Ising model on the centred square lattice, with J₁, J₂, J₂′, W and h

The infinite centred square lattice consists of the integer points (x, y), of type A where x + y is even and B where it is odd, with metric R² = x² + y². Each site has a spin σ = ±1, and H = Σ J σᵢσⱼ + Σ W σᵢσⱼσₖ − Σ h σᵢ, counting each pair once, with couplings labelled by symmetry class. W acts on every image of the right triangle (0,0), (1,0), (1,1) (2 per site).

class | R² | example | pairs per site
1 | 1 | (0,0) to (1,0), A–B | 2
2 | 2 | (0,0) to (1,1), A–A | 1
2′ | 2 | (1,0) to (0,1), B–B | 1

Bound the ground-state energy per site, E₀, for (J₁, J₂, J₂′, W, h) = (3, −1, 2, 1, 18), (−3, 3, −2, −2, 1) and (3, 1, −2, 1, 14).

With spatial averages M = ⟨σ⟩, C = ⟨σᵢσⱼ⟩ and T = ⟨σᵢσⱼσₖ⟩, the energy per site is E = 2J₁C₁ + J₂C₂ + J₂′C₂′ + 2WT − (1/2)hM_A − (1/2)hM_B. An inequality that holds in every state of a small cluster can be averaged over all the cluster's symmetry images. That makes it a linear constraint on these moments in any configuration, periodic or not. Below, a, b, c, … are the values on a cluster's sites, in order, and brackets give the classes of their pairs. Each step adds a constraint that the last optimum violates, and minimizes E again. The steps were picked from a wider search, with the final certificate known.

For (3, −1, 2, 1, 18), E = −9M_A − 9M_B + 6C₁ − C₂ + 2C₂′ + 2T. Term by term, E ≥ −29 at the moments (M_A, M_B, C₁, C₂, C₂′, T) = (1, 1, −1, 1, −1, −1).
On the pair a (0,0), b (1,0) [types AB; in class 1], L₁ = ⟨(1−a)(1−b)⟩ = 1 − M_A − M_B + C₁ ≥ 0. It was −2 at the last optimum; now linear programming gives E ≥ −17 at (1, 1, 1, 1, −1, −1).
On (1,0), (0,1) [types BB; in class 2′], L₂ = ⟨(1−a)(1−b)⟩ = 1 − 2M_B + C₂′ ≥ 0. It was −2; now E ≥ −14 at (1, 0, 0, 1, −1, −1).
On the right triangle a (0,0), b (1,0), c (1,1) [types ABA; ac in class 2; abc in T], ⟨(1−a)(1−b)(1+c) + (1+a)(1−b)(1−c)⟩ = 2 − 2M_B − 2C₂ + 2T, so L₃ = 1 − M_B − C₂ + T ≥ 0. It was −1; now E ≥ −13 at (1, 0, 0, 0, −1, −1).
On (0,0), (1,1) [types AA; in class 2], L₄ = ⟨(1−a)(1−b)⟩ = 1 − 2M_A + C₂ ≥ 0. It was −1; now E ≥ −12 at (1, 0, 0, 1, −1, 0).
The certificate is E + 12 = 6L₁ + (1/2)L₂ + 2L₃ + L₄ + (1 − M_A) + (3/2)(1 + C₂′), in which no term is negative. From above, a search of periodic cells suggests σ = −1 only at (1,0), with periods (2,0), (0,2) (4-site √2×√2 cell). Per cell 4 of 8, 0 of 4 and 4 of 4 pairs are antiparallel, which matches the optimum, so E₀ = −12.
Relative to the ordering energy (a uniformly random configuration’s energy minus this one’s), 12, the gap went 142%, 42%, 17%, 8.3%, 0, and dropping one constraint reopens it to 75% (L₁), 8.3% (L₂), 17% (L₃) or 8.3% (L₄). For general couplings the multipliers are 2J₁ on L₁, (h − 4J₁ − 4W)/4 on L₂, 2W on L₃, J₂ + 2W on L₄, (h − 4J₁ − 4J₂ − 8W)/2 on (1 − M_A) and (4J₁ + 4J₂′ + 4W − h)/4 on (1 + C₂′). Varying h alone, the proof holds for 16 ≤ h ≤ 24. Above 24 the structure is beaten by σ = +1 everywhere, with moments (1, 1, 1, 1, 1, 1).

For (−3, 3, −2, −2, 1), E = −(1/2)M_A − (1/2)M_B − 6C₁ + 3C₂ − 2C₂′ − 4T. With L₁ to L₄, E ≥ −31/2 at (0, 1, 1, −1, 1, 1).
On the sites of L₁, L₅ = ⟨(1+a)(1−b)⟩ = 1 + M_A − M_B − C₁ ≥ 0. It was −1; now E ≥ −15 at (0, 0, 1, −1, 1, 1).
On (0,0), (1,0), (1,1) [types ABA; ab, bc in class 1; ac in 2], ⟨(a−b+c)²⟩ = 3 − 4C₁ + 2C₂ ≥ 1, as the sum is odd, so L₆ = 1 − 2C₁ + C₂ ≥ 0. It was −2; now E ≥ −10 at (1, 1, 1, 1, 1, 1).
The certificate is E + 10 = (1/4)L₄ + (11/4)L₆ + (1/2)(1 − M_B) + (1/2)(1 − C₁) + 2(1 − C₂′) + 4(1 − T). Take σ = +1 everywhere. Per cell 0 of 4, 0 of 2 and 0 of 2 pairs are antiparallel, which matches the optimum, so E₀ = −10.
Relative to the ordering energy, 10, the gap went 55%, 50%, 0, and dropping one constraint reopens it to 50% (L₆). Dropping just L₄ costs nothing. As C₂ = 1 + L₆ − 2(1 − C₁), and C₂ ≤ 1 always, any configuration within ε of E₀ has 1 − 4ε ≤ C₂ ≤ 1.

For (3, 1, −2, 1, 14), E = −7M_A − 7M_B + 6C₁ + C₂ − 2C₂′ + 2T. With L₁ to L₆, E ≥ −12 at (0, 1, 0, −1, 1, −1).
The certificate is E + 12 = 6L₁ + (1/2)L₄ + (1 − M_B) + (1/2)(1 + C₂) + 2(1 − C₂′) + 2(1 + T). Take σ = −1 only at (0,0), with periods (2,0), (0,2) (4-site √2×√2 cell). Per cell 4 of 8, 4 of 4 and 0 of 4 pairs are antiparallel, which matches the optimum, so E₀ = −12.
Relative to the ordering energy, 12, dropping one constraint reopens the gap to 58% (L₁). Dropping just L₄ costs nothing. The simpler choice of σ = +1 on type A and σ = −1 on type B has moments (1, −1, −1, 1, 1, −1), so the certificate's nonzero terms are 1 − M_B = 2 and 1 + C₂ = 2, and it lies 2 + (1/2)·2 = 3 above the lower bound.

The searches whose results were kept took 0.5 s.